Smearing bounds for a quantum plasma of three species

Point charges Z fill space on a rigid background of charge density −3/(4πr_s³), with Coulomb forces, in Hartree units. We bound the ground-state energy per particle, ε, at r_s = 0.03, 0.15, 0.8 and 8.

Species | Fixed share | Z | Mass | Statistics
A | 0.5 | 2 | 1 | Bose
B | 0.1 | 4 | 2 | Fermi, two flavours
C | 0.4 | 5 | 8 | Bose

Bounds are rounded outwards (lower ones down, upper ones up), and each species' trial energy is rounded up. Gaps come from the printed numbers.

Following Lieb and Narnhofer, smear each charge over a radius R, with a share Q(y) of it within yR. By Newton's theorem that lowers the repulsion, and with the self-energies Z²α/R added the electrostatic energy is positive. Here α = (1 + ∫₀¹Q²/y² dy)/2. The background costs ZβR²/(2r_s³) more, with β = ∫₀¹y² dQ. The best R = r_s∛(Zα/β) bounds the potential energy by −cZ^(5/3)/r_s, where c = (3/2)∛(α²β).

(a) The density ∝ y(1 + 5y²)(1 − y³) has Q = (63/97)y⁴ + (210/97)y⁶ − (36/97)y⁷ − (140/97)y⁹, so Q²/y² = (3969/9409)y⁶ + (26460/9409)y⁸ − (4536/9409)y⁹ + (44100/9409)y¹⁰ − (32760/9409)y¹¹ + (1296/9409)y¹² − (58800/9409)y¹³ + (10080/9409)y¹⁴ + (19600/9409)y¹⁶. Then 2α = 1 + 567/9409 + 2940/9409 − 2268/47045 + 44100/103499 − 2730/9409 + 1296/122317 − 4200/9409 + 672/9409 + 19600/159953 = 139370742/114366395, and β = 42/97 + 315/194 − 28/97 − 1260/1067 = 1253/2134. So ∛(α/β) = 1.012 and c ≤ 0.9028.

(b) The density ∝ (1 + 5y³)(1 − y)/y² has Q = (4/3)y − (2/3)y² + (5/3)y⁴ − (4/3)y⁵, so Q²/y² = 16/9 − (16/9)y + (4/9)y² + (40/9)y³ − (52/9)y⁴ + (16/9)y⁵ + (25/9)y⁶ − (40/9)y⁷ + (16/9)y⁸. Then 2α = 1 + 16/9 − 8/9 + 4/27 + 10/9 − 52/45 + 8/27 + 25/63 − 5/9 + 16/81 = 6599/2835, and β = 4/9 − 1/3 + 10/9 − 20/21 = 17/63. So ∛(α/β) = 1.628 and c ≤ 1.0725.

(c) The density ∝ y(1 + 5y³)(1 − y⁴) has Q = (154/237)y⁴ + (440/237)y⁷ − (77/237)y⁸ − (280/237)y¹¹, so Q²/y² = (23716/56169)y⁶ + (135520/56169)y⁹ − (23716/56169)y¹⁰ + (193600/56169)y¹² − (154000/56169)y¹³ + (5929/56169)y¹⁴ − (246400/56169)y¹⁶ + (43120/56169)y¹⁷ + (78400/56169)y²⁰. Then 2α = 1 + 3388/56169 + 13552/56169 − 2156/56169 + 193600/730197 − 11000/56169 + 5929/842535 − 246400/954873 + 21560/505521 + 11200/168507 = 665075312/558600705, and β = 308/711 + 3080/2133 − 308/1185 − 3080/3081 = 85624/138645. So ∛(α/β) = 0.9878 and c ≤ 0.9040.

The uniform ball has α = β = 3/5 and c = 9/10, the best of these. Here ⟨Z^(5/3)⟩ = 0.5 × 3.1748 + 0.1 × 10.079 + 0.4 × 14.620 = 8.4433, which one radius for all would raise to ∛(⟨Z²⟩²⟨Z⟩) = ∛(13.6² × 3.4) = 8.5675. Ideal Fermi seas bound the kinetic energy by (0.1 × 0.052641)/r_s² = 0.0052641/r_s². From above, fermions take the best of a Fermi sea, a polarized one and a polarized determinant of Gaussians on a bcc lattice while bosons take a Bogoliubov state or a bcc crystal of Gaussians. The species are either mixed but independent, or apart in neutral domains, and the table has each one's energy per particle.

r_s | 0.03 | 0.15 | 0.8 | 8
ε ≥, uniform balls of one radius | −251.2 | −51.18 | −9.631 | −0.9638
ε ≥, (a) | −248.3 | −50.59 | −9.521 | −0.9528
ε ≥, (b) | −296.0 | −60.14 | −11.312 | −1.1319
ε ≥, (c) | −248.6 | −50.66 | −9.533 | −0.9541
ε ≥, uniform balls with R ∝ ∛Z | −247.5 | −50.43 | −9.491 | −0.9498
A mixed | −16.7 (Bogoliubov) | −4.19 (Bogoliubov) | −0.890 (Bogoliubov) | −0.1855 (crystal)
B mixed | −16.9 (sea) | −17.04 (crystal) | −4.513 (crystal) | −0.5209 (crystal)
C mixed | −191.4 (crystal) | −57.50 (crystal) | −12.445 (crystal) | −1.3304 (crystal)
ε ≤, mixed | −86.6 | −26.79 | −5.874 | −0.6770
A apart | −23.3 (Bogoliubov) | −6.01 (Bogoliubov) | −1.311 (Bogoliubov) | −0.2617 (crystal)
B apart | 89.7 (sea) | −23.61 (crystal) | −8.323 (crystal) | −1.0349 (crystal)
C apart | −210.7 (crystal) | −66.83 (crystal) | −14.713 (crystal) | −1.5842 (crystal)
ε ≤, apart | −86.9 | −32.09 | −7.373 | −0.8680
best gap/(0.9⟨Z^(5/3)⟩/r_s) | 63% | 36% | 22% | 8.6%